Intermediate Hamiltonians for a Coulomb potential with an exponential core

In the continuum in three dimensions, H = −½∇² + V(r) in atomic units, with V(r) = −1/r + 0.5e^(−0.5r). Bound the lowest level E with ℓ = 0 and with ℓ = 1, by splitting off a solvable Coulomb Hamiltonian H₀ and projecting the rest on N functions. Errors, in brackets, are relative to the binding energy.

Bounds are rounded outwards (lower ones down, upper ones up), and the Sturmians' κ and Z in the safe direction. Errors come from the printed numbers.

Write H = H₀ + W with W > 0. By Cauchy–Schwarz, W ≥ Σ|i⟩(B⁻¹)ᵢⱼ⟨j| for any N functions, where Bᵢⱼ = ⟨i|1/W|j⟩. Bazley takes H₀'s lowest eigenstates, so the levels are bounded below by those of an N×N matrix, but capped at the first level of H₀ that is left out. Ritz's upper bound uses ⟨i|W|j⟩ in place of B⁻¹. Integrals and eigenvalues are enclosed in interval arithmetic, and errors are measured from the middle of a validated node count's interval. The tables give that matrix's lowest eigenvalue, the cap, and the resulting bounds.

For ℓ = 0, −0.261139728 < E < −0.261139727, and the next level is between −0.08753 and −0.08752. The base potential −1.05/r leaves W = 0.05/r + 0.5e^(−0.5r). H₀'s levels begin −0.55125, −441/3200 and −49/800, and its first two reduced radial functions are r e^(−21r/20) and (1 − 21r/40)r e^(−21r/40). In the first, ⟨1/W⟩ ≈ 3.877625, whose inverse 0.257890 replaces ⟨W⟩ = 138831/439400 ≈ 0.315956. For N = 2, with normalized functions, B ≈ [[3.87763, −1.91250], [−1.91250, 37.1137]] and B⁻¹ ≈ [[0.264615, 0.0136358], [0.0136358, 0.0276469]].
N | matrix's lowest | cap | lower | Ritz | lower, next level
1 | −0.2934 | −441/3200 | −0.294 (13%) | −0.235 (10%) | −0.1379 (58%)
2 | −0.2877 | −49/800 | −0.288 (10%) | −0.2521 (3.5%) | −0.1092 (25%)
3 | −0.2861 | −441/12800 | −0.287 (9.9%) | −0.2537 (2.8%) | −0.1042 (19%)
4 | −0.2854 | −0.02205 | −0.286 (9.5%) | −0.2542 (2.7%) | −0.1025 (17%)
6 | −0.2849 | −9/800 | −0.285 (9.1%) | −0.2546 (2.5%) | −0.1012 (16%)

Bound Coulomb states are not complete, but the Sturmians Sₙ, which are r e^(−κr) times Laguerre polynomials orthonormal in the weight 1/r, are. With a base −Z/r, they make H₀ + ½κ² diagonal, with entries κ(n + 1) − Z for n = 0, 1, …. Projecting W on Sₙ/r then proves E ≥ −½κ² if that diagonal plus B⁻¹ is positive, and no omitted entry is negative. Any Z ≥ 1 keeps W positive, and Z is taken about as large as the omitted entries allow. The Ritz column uses its own κ, at which −½κ² is its result. For N = 1, κ = 0.7281 and Z = 1.45 give the entries −0.7219 and 0.0062, and B⁻¹ ≈ 0.721966 lifts the first to 0.000066. For N = 2, κ = 0.72343 and Z = 2.1 give the entries −1.37657, −0.65314 and 0.07029. Then B ≈ [[0.72559982, 0.025667620], [0.025667620, 0.74844826]], and the sum [[0.00327408, −0.0473210], [−0.0473210, 0.684581]] has determinant 2.1×10⁻⁶.
N | κ | Z | lower | Sturmian Ritz | time
1 | 0.7281 | 1.45 | −0.2651 (1.5%) | −0.2560 (2.0%) | 40 ms
2 | 0.72343 | 2.1 | −0.26168 (0.21%) | −0.2584 (1.0%) | 90 ms
3 | 0.7228 | 2.8 | −0.261220 (0.031%) | −0.26058 (0.21%) | 0.2 s
4 | 0.722701 | 3.6 | −0.2611484 (0.0033%) | −0.26103 (0.042%) | 0.2 s
6 | 0.72268955 | 5 | −0.26114010 (0.00014%) | −0.2611346 (0.0020%) | 0.4 s
From below, one Sturmian beats the best result with six bound states.

For ℓ = 1, −0.0813452194 < E < −0.0813452193, and the next level is between −0.04301 and −0.04300. With the base −1.05/r, H₀'s levels begin −441/3200, −49/800 and −441/12800, and its first two reduced radial functions are r²e^(−21r/40) and (1 − 7r/40)r²e^(−7r/20). In the first, ⟨1/W⟩ ≈ 25.4869, whose inverse 0.0392358 replaces ⟨W⟩ ≈ 0.0844527. For N = 2, with normalized functions, B ≈ [[25.48693, −27.80562], [−27.80562, 188.9165]] and B⁻¹ ≈ [[0.0467413, 0.00687960], [0.00687960, 0.00630592]].
N | matrix's lowest | cap | lower | Ritz | lower, next level
1 | −0.09858 | −49/800 | −0.0986 (21%) | −0.0533 (34%) | −0.0613 (43%)
2 | −0.09234 | −441/12800 | −0.0924 (14%) | −0.0782 (3.9%) | −0.0537 (25%)
3 | −0.09036 | −0.02205 | −0.0904 (11%) | −0.0792 (2.6%) | −0.0521 (21%)
4 | −0.08948 | −49/3200 | −0.0895 (10%) | −0.0796 (2.1%) | −0.0513 (19%)
6 | −0.08874 | −441/51200 | −0.0888 (9.2%) | −0.0798 (1.9%) | −0.0507 (18%)

The deeper base −3.2/r, tuned for N = 6, has the levels −1.28, −128/225 and −0.32. In its lowest state, ⟨1/W⟩ ≈ 0.615450, whose inverse 1.62483 replaces ⟨W⟩ ≈ 2.00194. For N = 2, with normalized functions, B ≈ [[0.6154502, −0.2210973], [−0.2210973, 1.603747]] and B⁻¹ ≈ [[1.70949, 0.235676], [0.235676, 0.656031]].
N | matrix's lowest | cap | lower | Ritz | lower, next level
1 | 0.3448 | −128/225 | −0.569 (599%) | 0.722 (988%) | −0.569 (1220%)
2 | −0.03296 | −0.32 | −0.320 (293%) | −0.0088 (89%) | −0.320 (644%)
3 | −0.07788 | −0.2048 | −0.205 (152%) | −0.0752 (7.6%) | −0.205 (377%)
4 | −0.08134630 | −32/225 | −0.1423 (75%) | −0.081253 (0.11%) | −0.1423 (231%)
6 | −0.0813752 | −0.08 | −0.081376 (0.038%) | −0.081310 (0.043%) | −0.0800 (86%)
The cap sets the lower bound on E at N = 1, 2, 3 and 4.

With Sturmians, the entries are κ(n + 2) − Z. For N = 1, κ = 0.40384 and Z = 1.21 give the entries −0.40232 and 0.00152, and B⁻¹ ≈ 0.4023263 lifts the first to 6.3×10⁻⁶. For N = 2, κ = 0.40348 and Z = 1.61 give the entries −0.80304, −0.39956 and 0.00392. Then B ≈ [[1.222621, −0.1609666], [−0.1609666, 1.358225]], and the sum [[0.0278392, 0.0984695], [0.0984695, 0.348365]] has determinant 2.0×10⁻⁶.
N | κ | Z | lower | Sturmian Ritz | time
1 | 0.40384 | 1.21 | −0.08155 (0.25%) | −0.0764 (6.1%) | 50 ms
2 | 0.40348 | 1.61 | −0.081399 (0.066%) | −0.081260 (0.10%) | 0.1 s
3 | 0.403375 | 2.01 | −0.081356 (0.013%) | −0.081268 (0.095%) | 0.2 s
4 | 0.4033535 | 2.4 | −0.0813471 (0.0023%) | −0.081321 (0.030%) | 0.2 s
6 | 0.40334914 | 3.2 | −0.081345265 (0.000056%) | −0.08134444 (0.00096%) | 0.4 s
From below, three Sturmians beat the best result with six bound states.